Glauber dynamics of the Ising model with mixed couplings in a field on the anisotropic triangular lattice

Every site of the anisotropic triangular lattice (each site has 4 slanted bonds and 2 horizontal bonds) has a spin + or −. A configuration's weight has a factor 2/3 per slanted bond with equal spins, 10/9 per horizontal bond with equal spins and 5 per +. At rate 1 each site is redrawn given the rest. Bound the generator's least nonzero decay rate Δ, for all large periodic systems whose sides are multiples of 6 cells.

All bounds and ranges are rounded outwards (lower limits down, upper ones up). The percentage width comes from the printed bounds.

Dobrushin's bound. A one-site difference between two coupled copies heals at rate 1. It spreads to a neighbour no faster than its influence, the total variation by which it changes that neighbour's law. So Δ ≥ 1 − Σ influence. Throughout, outside neighbours are treated as independent, even if shared or adjacent, which only adds cases. A site's law, as one neighbour (the partner) changes, with one row for each value of its odds:
other neighbours | odds +:− without the partner | P(+) if the partner is +, − | influence (decimals rounded up)
slanted bond (largest only):
slanted +++, horizontal ++ | 4000:2187 | 8000/14561, 2000/2729 | 0.1835
slanted +++, horizontal +− | 40:27 | 80/161, 20/29 | 900/4669
slanted +++, horizontal −− | 6:5 | 4/9, 9/14 | 25/126
slanted ++−, horizontal ++ | 1000:243 | 2000/2729, 500/581 | 0.1278
slanted ++−, horizontal +− | 10:3 | 20/29, 5/6 | 25/174
slanted ++−, horizontal −− | 27:10 | 9/14, 81/101 | 225/1414
slanted +−−, horizontal +− | 15:2 | 5/6, 45/49 | 25/294
slanted +−−, horizontal −− | 243:40 | 81/101, 729/809 | 0.0992
horizontal bond (largest only):
slanted ++++, horizontal + | 800:729 | 8000/14561, 80/161 | 0.0526
slanted ++++, horizontal − | 8:9 | 80/161, 4/9 | 76/1449
slanted +++−, horizontal + | 200:81 | 2000/2729, 20/29 | 0.0433
slanted +++−, horizontal − | 2:1 | 20/29, 9/14 | 19/406
slanted ++−−, horizontal + | 50:9 | 500/581, 5/6 | 95/3486
slanted ++−−, horizontal − | 9:2 | 5/6, 81/101 | 19/606
slanted +−−−, horizontal + | 25:2 | 125/134, 45/49 | 95/6566
slanted +−−−, horizontal − | 81:8 | 45/49, 729/809 | 684/39641
With the largest influences rounded up, 1 − (4·25/126 + 2·0.0526) gives Δ ≥ 0.101.

Pairs. Minus the generator is a sum H of projectors hₓ = 1 − (conditional average over site x), which commute unless adjacent, so H² ≥ H + Σ{h,h′} over bonds. Also {h,h′} ≥ −c(h + h′), with c the two sites' maximal correlation given the rest. The largest distinct values:
bond | their odds without each other | joint weights | c²
slanted | 6:5, 6:5 | [[36,45], [45,25]] | 1125²/(81·70·81·70) = 625/15876
horizontal | 800:729, 800:729 | [[640000,524880], [524880,531441]] | 0.00276
So the largest c on each bond equals the largest influence, and this gains nothing on Dobrushin.

The coefficient of h may depend on the other sites, which h leaves alone. An exact check shows {h,h′} + ah + a′h′ ≥ 0 with these a, listed by the site's odds without its partner, for partner +, −:
slanted bond: 4000:2187 → 0.14, 0.28; 40:27 → 0.15, 0.27; 1000:243 → 0.11, 0.26; 250:27 → 0.07, 0.2; 243:40 → 0.09, 0.22; 125:6 → 0.04, 0.15; 135:8 → 0.04, 0.17; 2187:160 → 0.05, 0.2; 6:5 → 0.16, 0.25; 10:3 → 0.12, 0.26; 27:10 → 0.14, 0.25; 15:2 → 0.08, 0.22
horizontal bond: 800:729 → 0.08, 0.03; 8:9 → 0.08, 0.04; 200:81 → 0.06, 0.03; 50:9 → 0.04, 0.02; 9:2 → 0.04, 0.02; 25:2 → 0.05, −0.01; 81:8 → 0.02, 0.01; 225:8 → 0.07, −0.03; 729:32 → 0.07, −0.04; 2:1 → 0.06, 0.03
Over its bonds, a site's a add up, for example, to 4·0.14 + 2·0.08 = 0.72 amid slanted ++++, horizontal ++; 4·0.15 + 0.03 + 0.08 = 0.71 amid slanted ++++, horizontal +−; 0.28 + 3·0.11 + 2·0.06 = 0.73 amid slanted +++−, horizontal ++; 0.27 + 3·0.12 + 0.03 + 0.06 = 0.72 amid slanted +++−, horizontal +−; 2·0.26 + 2·0.08 + 0.02 + 0.04 = 0.74 amid slanted ++−−, horizontal +−; 0.25 + 3·0.14 + 2·0.03 = 0.73 amid slanted +++−, horizontal −−; 2·0.09 + 2·0.25 + 2·0.02 = 0.72 amid slanted ++−−, horizontal −−. The largest possible sum is 0.74, so Δ ≥ 0.26.

Clusters. A semidefinite program shares the products in H² among the bonds and the connected sets of k sites, so that each set's Σb{h,h′} + Σah is ≥ 0 for every boundary. Then Δ ≥ 1 − Σa, summed over the sets that contain a site.
k | shapes | boundary cases | Δ ≥ (each a constant) | Δ ≥ (each a depends on the neighbours) | unknowns in the latter | seconds
2 | 2 | 133 | 0.101 | 0.303 | 44 | 0.05
3 | 4 | 2394 | 0.148 | 0.322 | 274 | 5
Without the positive products of non-neighbours, k = 3 gives 0.320.

Upper bound. Δ ≤ ⟨H²⟩/⟨H⟩ for any test function. Take Σεₓuₓ, with u = 1, −1 on +, − and ε changing sign across slanted bonds only. With dₓ = hₓuₓ, the ratio is 1 + 2Σ_bonds Re(ε*ε′)⟨dd′⟩/Σ_sites |ε|²⟨d²⟩. Each average lies between its extremes over all boundary conditions of a surrounding patch:
patch | ⟨d²⟩ | ⟨dd′⟩ slanted | ⟨dd′⟩ horizontal | Δ ≤
10 sites (0.02 s) | 0.582 to 0.918 | 0.075 to 0.143 | −0.0466 to −0.02 | 0.630
14 sites (0.03 s) | 0.629 to 0.878 | 0.08 to 0.135 | −0.04 to −0.0217 | 0.587
20 sites (0.5 s) | 0.648 to 0.799 | 0.088 to 0.119 | −0.0377 to −0.0245 | 0.499
Per cell, the last is 1 + (−4·0.088 − 2·0.0245)/(0.799). So 0.322 ≤ Δ ≤ 0.499, a width of 35% of the upper bound.